Dipole sum rules for the m = 1 state of planar hydrogen, and the bounds that they give

In atomic units and the continuum, H = −½∇² − 1/r in the plane, and ψ is its nodeless state with m = 1, of energy E = −2/9. The operator W = x + iy raises its angular momentum by 1. Let w be the weights of the normalized Wψ on the levels of H, continuum included, and ω their energies above E, in units of 2|E|. From the sums t_k = Σw/ωᵏ, bound this channel's mean excitation energy I, defined by t₋₁ ln I = Σwω ln ω; and P = Σwω/(ω² − ν²), this channel's part of the response at the real frequency ν = 1/4. Bounds are rounded outwards. Widths are taken from the printed bounds; other table entries, intermediate steps and diagnostics use unrounded values.

With s = 2r/3, the reduced radial function of Wψ is g = s^(5/2) e⁻ˢ, with the moments ⟨s⁻²⟩ = 1/5, ⟨s⁻¹⟩ = 2/5, ⟨s⟩ = 3, ⟨s²⟩ = 21/2 and ⟨s³⟩ = 42. In its channel, K = (H − E)/(2|E|) acts as K sʲg = [(j + 1)sʲ⁻¹ − ½j(j + 4)sʲ⁻²]g. Its lowest levels are ω₁ = ½(1 − (3/5)²) = 8/25 and ω₂ = ½(1 − (3/7)²) = 20/49, and the continuum starts at ½. Since Kg = g/s, t₋₁ = 2/5 and t₋₂ = 1/5.

Inverse powers stay polynomial (Dalgarno–Lewis). Matching from the top power down gives K⁻¹g = (5/4 + s/2)g, K⁻²g = (45/16 + 9s/8 + s²/6)g and K⁻³g = (475/64 + 95s/32 + 25s²/48 + s³/24)g. So t₁ = 5/4 + 3/2 = 11/4, t₂ = ‖K⁻¹g‖²/‖g‖² = 25/16 + 15/4 + 21/8 = 127/16, and likewise t₃ = 1507/64, t₄ = 18183/256 and t₅ = 221747/1024. All sums to t₁₈ take 27 ms in exact arithmetic. They are moments in u = 1/ω, which lies between 0 and 25/8. Gauss's rule with k free nodes matches 2k moments, and Radau's, with one more node fixed, matches 2k + 1. If a function's next derivative keeps one sign, so does the error of either.

For I, −ln u has positive even derivatives, so Gauss's rule for the weights wω is too low. Those of −u ln u are negative, so the rule for wω² is too high. One node each gives t₋₁/t₀ = 2/5 ≤ I ≤ t₋₂/t₋₁ = 1/2. Two nodes are the roots of 15/4 − 17u/4 + u² and of 5/2 − 15u/4 + u². They put 0.1143 at 1.250 and 0.2857 at 3.000 in the first case, and 0.0876 at 0.8672 and 0.1124 at 2.883 in the second.
k | last sum used | lower | upper | width/I
1 | t₀ | 0.400 | 0.500 | 23%
2 | t₂ | 0.4280 | 0.4358 | 1.8%
3 | t₄ | 0.4313 | 0.4329 | 0.37%
4 | t₆ | 0.43196 | 0.43242 | 0.11%
5 | t₈ | 0.43215 | 0.43232 | 0.039%
6 | t₁₀ | 0.432216 | 0.432286 | 0.016%
The closed-form spectrum gives I = 0.432266 to six digits (uncertified).

P is the integral of v/(1 − v/16) over v = u², with weights wω whose moments are t₋₁, t₁, t₃, …; these rules are its Padé approximants. The mean is t₁/t₋₁ = 55/8, and the function is convex, so P ≥ (11/4)/(1 − 55/128) = 352/73 ≈ 4.821. The variance of v is 1485/128. All derivatives are positive, so a node at the end, 1/ω₁² = 625/64, gives an upper bound. It takes the share 0.58132 and leaves the rest at 2.8615, so P ≤ (2/5)(0.58132×25.063 + 0.41868×3.4847) ≈ 6.412.
k | last sum used | Gauss | Radau | width/P
1 | t₃ | 4.82 | 6.42 | 25%
2 | t₇ | 6.274 | 6.336 | 0.98%
3 | t₁₁ | 6.3327 | 6.3341 | 0.022%
4 | t₁₅ | 6.333992 | 6.334012 | 0.00032%
The closed-form spectrum gives P = 6.33401 to six digits (uncertified).